Sturmian bounds for H₅⁴⁺ as a piece of the body-centred cubic lattice

Nuclei 1–5, each of charge 1, are fixed at (0,1,0), (1,0,1), (2,1,0), (3,2,1) and (4,3,2), in units of 1.2/√3. An electron in ℝ³, at distances r₁, …, r₅ from them, has H = −½Δ − 1/r₁ − … − 1/r₅ in atomic units. We enclose its ground energy E.

Bounds are rounded outwards (lower ones down, upper ones up), and the ratios Mv/v up for E's lower bound and down for its upper one. Gaps and percentages of −E come from the printed bounds.

The point group is C₁, and no two sites are equivalent. The table gives the distances Rᵢⱼ, the potential of the other charges Zⱼ, and ⟨H⟩ (rounded up) in each nucleus's own 1s orbital. Distances, overlaps and matrices are shown rounded, but used unrounded.
site | to 1 | to 2 | to 3 | to 4 | to 5 | Σ Zⱼ/Rᵢⱼ | 1s energy
1 | 0 | 1.2 | 1.39 | 2.30 | 3.39 | 2.28 | −2.49
2 | 1.2 | 0 | 1.2 | 1.96 | 3.02 | 2.51 | −2.64
3 | 1.39 | 1.2 | 0 | 1.2 | 2.4 | 2.81 | −2.85
4 | 2.30 | 1.96 | 1.2 | 0 | 1.2 | 2.61 | −2.73
5 | 3.39 | 3.02 | 2.4 | 1.2 | 0 | 1.88 | −2.19
Site 3 gives E ≤ −2.85, and merging all 5 units of charge gives E ≥ −12.5.

In the inner product of −½Δ + k²/2, k/rᵢ = Σₙ Pᵢₙ/n, where Pᵢₙ projects on the n² Sturmians of shell n about site i (hydrogen orbitals, all with exponent k). So H ≥ −k²/2 exactly when K = Σ ZᵢPᵢₙ/n is at most k (Birman–Schwinger). Past shell N, replacing 1/n by 1/(N+1) raises K and gives a lower bound on E, while replacing it by 0 gives an upper bound. As Σₙ Pᵢₙ = 1, either leaves a finite matrix.

For N = 1, K ≤ 2.5 + ½Σ ZᵢPᵢ₁, and that sum's nonzero eigenvalues are those of Mᵢⱼ = S(Rᵢⱼ)Zⱼ, with the overlap S(R) = (1+kR)e^(−kR). For a positive v, the top one lies between the least and greatest (Mv)ᵢ/vᵢ (Collatz–Wielandt). At k = 3.15, S(1.2) = 0.109, S(1.39) = 0.068, S(1.96) = 0.015, S(2.30) = 0.0059, S(2.4) = 0.0045, S(3.02) = 0.00078 and the rest are under 0.0005. Here are M and a v:
M | 1 | 2 | 3 | 4 | 5 | v | Mv/v
1 | 1 | 0.109 | 0.068 | 0.006 | <0.001 | 1 | 1.184
2 | 0.109 | 1 | 0.109 | 0.015 | 0.001 | 1 | 1.234
3 | 0.068 | 0.109 | 1 | 0.109 | 0.004 | 1 | 1.291
4 | 0.006 | 0.015 | 0.109 | 1 | 0.109 | 1 | 1.240
5 | <0.001 | 0.001 | 0.004 | 0.109 | 1 | 1 | 1.115
So K ≤ 2.5 + 1.291/2 ≤ 3.15, and E ≥ −4.96125.
For the upper bound, K ≥ Σ ZᵢPᵢ₁. At k = 1.8, S(1.2) = 0.364, S(1.39) = 0.288, S(1.96) = 0.133, S(2.30) = 0.082, S(2.4) = 0.071, S(3.02) = 0.028 and S(3.39) = 0.016. Here are M and a v:
M | 1 | 2 | 3 | 4 | 5 | v | Mv/v
1 | 1 | 0.364 | 0.288 | 0.082 | 0.016 | 4 | 1.815
2 | 0.364 | 1 | 0.364 | 0.133 | 0.028 | 4 | 1.967
3 | 0.288 | 0.364 | 1 | 0.364 | 0.071 | 5 | 1.842
4 | 0.082 | 0.133 | 0.364 | 1 | 0.364 | 4 | 1.852
5 | 0.016 | 0.028 | 0.071 | 0.364 | 1 | 2 | 1.993
So K reaches 1.815 ≥ 1.8, and E ≤ −1.62.

More shells, with k tuned, give these bounds in interval arithmetic.
N | functions | tail 5/(N+1) | lower | upper | gap/(−E) | time
1 | 5 | 5/2 | −4.87 | −1.69 | 96% | 20 ms
2 | 25 | 5/3 | −3.66 | −2.50 | 35% | 20 ms
3 | 70 | 5/4 | −3.42 | −2.97 | 14% | 20 ms
4 | 150 | 1 | −3.35 | −3.17 | 5.4% | 40 ms
6 | 455 | 5/7 | −3.322 | −3.286 | 1.1% | 0.2 s
8 | 1020 | 5/9 | −3.317 | −3.303 | 0.42% | 1.0 s
10 | 1925 | 5/11 | −3.3143 | −3.3076 | 0.20% | 4.8 s
From N = 6 to 10 the gap falls like N^−3.3. The upper bound passes site 3's −2.85 by N = 3. An uncertified Ritz calculation in 251 Gaussians gives −3.3118.

A cut only misprices the weight beyond it. Here, uncertified, are the N = 10 trial state's weights ⟨Pᵢₙ⟩ in percent, the Gaussians' ⟨1/rᵢ⟩ = −∂E/∂Zᵢ, and the same derivative of the N = 2 lower bound.
site | n=1 | 2 | 3 | 4 | 5 | 6 | n>6 | ⟨1/rᵢ⟩ | at N=2
1 | 17.2 | 33.6 | 31.4 | 11.2 | 3.2 | 1.3 | 2.1 | 0.816 | 1.08
2 | 27.9 | 38.9 | 23.2 | 5.8 | 2.0 | 0.8 | 1.4 | 0.967 | 1.24
3 | 48.6 | 37.8 | 9.9 | 2.3 | 0.5 | 0.2 | 0.7 | 1.21 | 1.38
4 | 23.8 | 30.6 | 28.9 | 11.4 | 2.7 | 1.0 | 1.6 | 0.884 | 0.997
5 | 2.4 | 9.1 | 21.4 | 27.9 | 21.2 | 9.2 | 8.8 | 0.469 | 0.724
So ⟨−½Δ⟩ ≈ −3.312 + 0.816 + 0.967 + 1.21 + 0.884 + 0.469 ≈ 1.0. Cutting only some sites from 6 shells to 2 drops the lower bound from −3.322 to −3.492 for {5} (5.1% of −E), −3.366 for {1} (1.3%), −3.362 for {4} (1.2%), −3.348 for {2} (0.79%) and −3.333 for {3} (0.33%).

Taking one nucleus away, with the others fixed, releases its repulsion less the rise in E:
removed | N | new E | repulsion lost | net energy released
1 | 10 | [−2.6458, −2.6406] | [2.2848, 2.2849] | [1.611, 1.624]
2 | 10 | [−2.5437, −2.5381] | [2.5081, 2.5082] | [1.731, 1.745]
3 | 8 | [−2.322, −2.308] | [2.8050, 2.8051] | [1.798, 1.820]
4 | 8 | [−2.608, −2.593] | [2.6121, 2.6122] | [1.890, 1.913]
5 | 8 | [−2.8886, −2.8817] | [1.8757, 1.8758] | [1.443, 1.457]
Losing nucleus 4 provably releases most among these.